The order of the low levels of LiHe₂⁵⁺ (line, R = 0.6 bohr)

Two electrons move in the continuum around fixed nuclei: He(1), Li and He(2) lie on a line in that order, with spacing R, where R = 0.6. In atomic units Ĥ = h₁ + h₂ + 1/r₁₂, with h = −∇²/2 − 2/r_He(1) − 3/r_Li − 2/r_He(2). Energies omit the nuclear repulsion, 2·6/0.6 + 4/1.2 ≈ 23.333. The point group is D∞h, of whose rotations about the z axis only multiples of 45° are used to sort the states. Levels are numbered 1¹Σg⁺, 2¹Σg⁺, … in each sector. How much of their order can be proved?

Bounds are rounded outwards (lower ones down, upper ones up). Gaps come from the printed numbers.

The states of h below −1.21 are counted by the eigenvalues above 1 of its Birman–Schwinger kernel. Expanding that in 1950 Sturmians, with a bound on the rest, shows that eigenvalue number 31 is at most 0.94, so there are only 30: 6×σg + 4×σu + 4×πu + 2×πg + 2×δg + δu + φu. Gaussian orbitals |i⟩ approximate those, and 3×σg + πg + 2×πu + δg + 2×σu more allow for correlation. Bounds on their residuals prove h ≥ Σ eᵢ|i⟩⟨i| − 1.21(1 − P), where P projects on all 43. These are the main ones used below, with their radius about the centre of charge, their mean inverse distance from each kind of centre (which shows where they sit) and their e:

orbital | √⟨r²⟩ | ⟨1/r_He(1)⟩ | ⟨1/r_Li⟩ | e
1σg | 0.502 | 1.72 | 3.22 | −11.019
1σu | 0.825 | 1.89 | 1.51 | −6.770
1πu | 1.02 | 1.05 | 1.27 | −4.715
2σg | 1.22 | 1.14 | 1.51 | −4.420
3σg | 1.4 | 1.01 | 0.89 | −3.178
1πg | 1.6 | 0.79 | 0.77 | −2.762
2σu | 2.0 | 0.74 | 0.69 | −2.747
1δg | 1.8 | 0.64 | 0.69 | −2.486
2πu | 2.3 | 0.56 | 0.64 | −2.300
4σg | 2.5 | 0.55 | 0.68 | −2.162
5σg | 2.9 | 0.52 | 0.47 | −1.701

Without repulsion a configuration has its bare energy, the sum of its e. A state with an electron outside P is only known to lie above −11.019 − 1.21 = −12.229, a ceiling on every bound from these orbitals. Bazley's projection restores part of the repulsion: by Cauchy–Schwarz, 1/r₁₂ is at least the operator that is (Q r₁₂ Q)⁻¹ on a set Q of configurations and 0 elsewhere, so that replacement lowers every level. Here Q holds all 1849 products, and the true Ĥ in the same space gives upper bounds (43 s). Each gap is relative to the level's distance below the one-electron ion at −11.019.

level | leading configuration (uncertified) | its bare energy | lower | upper | gap
1¹Σg⁺ | (1σg)² 98% | −11.019 − 11.019 = −22.038 | −20.188 | −20.069 | 1.3%
1³Σu⁺ | 1σg 1σu over 99% | −11.019 − 6.770 = −17.789 | −16.681 | −16.665 | 0.28%
1¹Σu⁺ | 1σg 1σu 98% | −11.019 − 6.770 = −17.789 | −16.259 | −16.169 | 1.7%
1³Πu | 1σg 1πu 98% | −11.019 − 4.715 = −15.734 | −14.727 | −14.711 | 0.43%
1¹Πu | 1σg 1πu 96% | −11.019 − 4.715 = −15.734 | −14.567 | −14.519 | 1.4%
1³Σg⁺ | 1σg 2σg 98% | −11.019 − 4.420 = −15.439 | −14.535 | −14.523 | 0.34%
2¹Σg⁺ | 1σg 2σg 93% | −11.019 − 4.420 = −15.439 | −14.326 | −14.256 | 2.2%
2³Σg⁺ | 1σg 3σg 96% | −11.019 − 3.178 = −14.197 | −13.401 | −13.383 | 0.76%
3¹Σg⁺ | 1σg 3σg 93% | −11.019 − 3.178 = −14.197 | −13.390 | −13.368 | 0.94%
2³Σu⁺ | 1σg 2σu 97% | −11.019 − 2.747 = −13.766 | −13.172 | −13.159 | 0.61%
2¹Σu⁺ | 1σg 2σu 95% | −11.019 − 2.747 = −13.766 | −13.127 | −13.093 | 1.6%
1³Πg | 1σg 1πg 96% | −11.019 − 2.762 = −13.781 | −13.087 | −13.068 | 0.93%
1¹Πg | 1σg 1πg 96% | −11.019 − 2.762 = −13.781 | −13.079 | −13.057 | 1.1%
1³Δg | 1σg 1δg 96% | −11.019 − 2.486 = −13.505 | −12.885 | −12.868 | 0.92%
1¹Δg | 1σg 1δg 96% | −11.019 − 2.486 = −13.505 | −12.882 | −12.862 | 1.1%
2³Πu | 1σg 2πu 95% | −11.019 − 2.300 = −13.319 | −12.782 | −12.769 | 0.74%
2¹Πu | 1σg 2πu 90% | −11.019 − 2.300 = −13.319 | −12.742 | −12.714 | 1.7%
3³Σg⁺ | 1σg 4σg 95% | −11.019 − 2.162 = −13.181 | −12.692 | −12.678 | 0.84%
4¹Σg⁺ | 1σg 4σg 87% | −11.019 − 2.162 = −13.181 | −12.650 | −12.614 | 2.3%
5¹Σg⁺ | 1σg 5σg 56% | −11.019 − 1.701 = −12.720 | −12.375 | −12.346 | 2.2%
4³Σg⁺ | 1σg 5σg 97% | −11.019 − 1.701 = −12.720 | −12.296 | −12.249 | 3.8%

The same calculation puts every other level at −12.229 or above, so exactly 7·1 + 4·2 + 6·3 + 4·6 = 57 states lie lower, counting each level's spin and spatial degeneracy. The proved order is 1¹Σg⁺ < 1³Σu⁺ < 1¹Σu⁺ < 1³Πu < {1¹Πu, 1³Σg⁺} < 2¹Σg⁺ < {2³Σg⁺, 3¹Σg⁺} < 2³Σu⁺ < 2¹Σu⁺ < {1³Πg, 1¹Πg} < {1³Δg, 1¹Δg} < 2³Πu < 2¹Πu < 3³Σg⁺ < 4¹Σg⁺ < 5¹Σg⁺ < 4³Σg⁺, with overlapping enclosures in braces.

Separate Temple–Lehmann bounds with correlated Gaussians narrow 1¹Σg⁺ to [−20.07615253, −20.07614856], 1³Σu⁺ to [−16.6669710, −16.6669590], 1¹Σu⁺ to [−16.1762737, −16.1762557], 2¹Σg⁺ to [−14.26578, −14.26553] and 3¹Σg⁺ to [−13.37598, −13.37497]. That sharpens the order to 1¹Σg⁺ < 1³Σu⁺ < 1¹Σu⁺ < 1³Πu < {1¹Πu, 1³Σg⁺} < 2¹Σg⁺ < 2³Σg⁺ < 3¹Σg⁺ < 2³Σu⁺ < 2¹Σu⁺ < {1³Πg, 1¹Πg} < {1³Δg, 1¹Δg} < 2³Πu < 2¹Πu < 3³Σg⁺ < 4¹Σg⁺ < 5¹Σg⁺ < 4³Σg⁺.

Where one configuration makes up at least half of both a triplet and a singlet of the same symmetry, the best of these enclosures test Hund's rule. The means are those of the pure configuration in each spin:

configuration | levels | ⟨r₁₂⟩ | ⟨1/r₁₂⟩ | singlet − triplet | lower level
1σg 1σu | 1³Σu⁺, 1¹Σu⁺ | 1.01, 0.764 | 1.15, 1.72 | [0.4906853, 0.4907153] | triplet
1σg 1πu | 1³Πu, 1¹Πu | 1.11, 0.992 | 1.06, 1.31 | [0.144, 0.208] | triplet
1σg 2σg | 1³Σg⁺, 2¹Σg⁺ | 1.23, 1.18 | 0.955, 1.31 | [0.25722, 0.26947] | triplet
1σg 3σg | 2³Σg⁺, 3¹Σg⁺ | 1.41, 1.40 | 0.847, 0.911 | [0.00702, 0.02603] | triplet
1σg 2σu | 2³Σu⁺, 2¹Σu⁺ | 1.90, 1.89 | 0.630, 0.705 | [0.032, 0.079] | triplet
1σg 1πg | 1³Πg, 1¹Πg | 1.57, 1.56 | 0.751, 0.781 | [−0.011, 0.030] | undecided
1σg 1δg | 1³Δg, 1¹Δg | 1.73, 1.73 | 0.672, 0.686 | [−0.014, 0.023] | undecided
1σg 2πu | 2³Πu, 2¹Πu | 2.18, 2.16 | 0.574, 0.640 | [0.027, 0.068] | triplet
1σg 4σg | 3³Σg⁺, 4¹Σg⁺ | 2.41, 2.40 | 0.523, 0.604 | [0.028, 0.078] | triplet
1σg 5σg | 4³Σg⁺, 5¹Σg⁺ | 2.80, 2.80 | 0.455, 0.476 | [−0.126, −0.050] | singlet